Twelve spin-½ electrons on Haldane's sphere at 2l = 8 with V₀, V₁ and V₂ repulsion, total spin 1

N = 12 spin-½ electrons share the 9 orbitals of one Landau level on a sphere, a finite shell with l = 4. That is the value 2l = (3/4) N − 1 of the singlet ν = 4/3 state. With n_m the number of pairs of angular momentum 2l − m (spin triplets for odd m, singlets otherwise), and Haldane's pseudopotentials V_m as coefficients,
H = n₀ + 0.5 n₁ + 0.25 n₂.
Bound the lowest energy E with total spin S = 1.

After allowing for any numerical error, bounds are rounded outwards (lower ones down, upper ones up), and the certificate's constant down. Gaps come from the printed numbers, and the shares of the excess are rounded to sum to 100%.

The 9 numbers n_m ≥ 0 sum to 66, of which S(S + 1)/2 + 3N(N − 2)/8 = 46 are triplets. Spread evenly over the pair states they give 18.583, the mean energy of all 3,402 states with S = S_z = 1. The best S = 1 vector in 328 occupation states (50 ms) gives E ≤ 16.691. Gaps to the upper bound are given as shares of the 1.892 gained below that mean.

Minimizing ⟨H⟩ over mean n_m, under conditions that every state obeys, bounds E from below. The rank-k density multipole has the square G_k = 12 + 2 Σ R_k(m) n_m ≥ 0, where the 6j symbol in R_k(m) = 9(−1)^m{4 4 8−m; 4 4 k} makes it a polynomial in x = (8 − m)(9 − m)/40 − 1: R₁ = x, R₂ = (120 x² + 3 x − 40)/77. The spin density gives G′_k = 36 + 2 (Σ_triplet − 3 Σ_singlet) R_k n_m ≥ 0. The six holes form h_m = n_m − (1/3) w_m ≥ 0 pairs in a channel of w_m states, so n₀ ≥ 17/3, n₁ ≥ 15, n₂ ≥ 13/3 and so on.
With G₁ alone, the minimum 8.461 has n₁ = 90/13, n₂ = 20 and n₃ = 508/13, where R₁ ≈ 0.400, 0.050, −0.250 and G₁ = 0.
With G₁ and G₂ alone, the minimum 14.458 has n₀ = 347/24, n₃ = 45.25, n₇ = 0.75 and n₈ = 133/24, where R₂ ≈ 0.509, −0.432, 0.850, 1.000 and G₁ = G₂ = 0.
With G₁, …, G₅ alone, the minimum 15.331 has n₀ ≈ 14.89, n₂ ≈ 1.76, n₃ ≈ 37.87, n₅ ≈ 8.13 and n₆ = 184/55, where R₅ ≈ 0.028, 0.421, −0.295, 0.318, 0.432 and G₁ = G₂ = G₅ = 0.
With G₁, …, G₆ alone, the minimum 15.888 has n₀ ≈ 10.85, n₁ ≈ 7.00, n₂ ≈ 6.16, n₃ ≈ 27.78, n₅ ≈ 11.22 and n₈ ≈ 2.99, where R₆ ≈ 0.006, −0.053, 0.210, −0.421, 0.155, 1.000 and G₁ = G₂ = G₅ = G₆ = 0.
Each row gives the bound, and the multipole that its minimum violates most (relative to its constant term), both from unrounded n_m.
conditions | E ≥ | gap | worst multipole | time
G_k, k ≤ 1 | 8.461 | 435% | G₂ = −46 | <1 ms
G_k, k ≤ 2 | 14.458 | 118% | G′₂ = −79 | <1 ms
G_k, k ≤ 3 | 14.458 | 118% | G′₂ = −79 | <1 ms
G_k, k ≤ 4 | 14.458 | 118% | G′₂ = −79 | <1 ms
G_k, k ≤ 5 | 15.331 | 72% | G₆ = −20 | <1 ms
G_k, k ≤ 6 | 15.888 | 42% | G₇ = −15 | <1 ms
G_k, k ≤ 8 | 15.998 | 37% | G′₁ = −17 | 1 ms
all G_k, G′_k | 16.055 | 34% | all ≥ 0 | 2 ms
+ holes | 16.100 | 31% | all ≥ 0 | 3 ms

A rounded certificate for the full linear program subtracts
0.3114 G₁ + 0.1581 G₂ + 0.0393 G₅ + 0.0234 G₆ + 0.0129 h₁ + 0.0262 h₄ + 0.0097 h₇ − 0.0031 (triplets − 46)
from H, leaving the constant −6.22780 and pair energies ≥ 0.33817. So E ≥ 66·0.33817 − 6.22780 ≥ 16.091. The best trial state's excess of 0.600 over that sits, by unrounded values, in G₂ (39%), G₅ (26%), G₆ (15%), h₄ (7%), h₁ (6%) and G₁ (5%), with the other 2% in smaller terms. The unrounded certificate, which isn't printed, proves the stronger 16.100.

For cubic O, O†O + OO† has no three-body part, so it constrains the n_m too. Its positivity for O = a†a†a† (T1: 18 blocks up to 3×3, 30 ms) leaves the bound as it is. Adding O = a†a†a (T2: 24 blocks up to 9×9, 70 ms) gives 16.510 (gap 9.6%). In all, 16.510 ≤ E ≤ 16.691, with the lower bound from the run with T2, whose own certificate isn't printed.

The mean n_m at each optimum, and the structure factor from all the unrounded n_m (uncertified):
m | x | spread evenly | linear program | + T1, T2 | best trial
0 | 0.80 | 7.56 | 7.07 | 5.67 | 6.14
1 | 0.40 | 19.17 | 15.00 | 18.45 | 17.97
2 | 0.05 | 5.78 | 6.14 | 6.48 | 6.24
3 | −0.25 | 14.06 | 20.97 | 15.91 | 15.77
4 | −0.50 | 4.00 | 3.00 | 4.51 | 4.56
5 | −0.70 | 8.94 | 7.03 | 7.99 | 8.74
6 | −0.85 | 2.22 | 2.32 | 2.67 | 2.49
7 | −0.95 | 3.83 | 3.00 | 3.65 | 3.52
8 | −1.00 | 0.44 | 1.48 | 0.67 | 0.57
G_k/12 for k = 1, …, 8, linear program: 0, 0, 0.83, 1.29, 0, 0, 0.05, 0.70.
+ T1, T2: 0.00, 0.06, 0.40, 0.59, 0.27, 0.28, 0.41, 0.52.
Best trial: 0.01, 0.12, 0.54, 0.52, 0.33, 0.31, 0.35, 0.47.

The same conditions, spin by spin:
S | E ≥ | E ≤
0 | 16.543 | 16.681
1 | 16.510 | 16.691
2 | 16.446 | 16.693
3 | 16.383 | 16.751
No spin is excluded for the ground state. A Zeeman term −B S_z forces S = 3 when B > 0.305.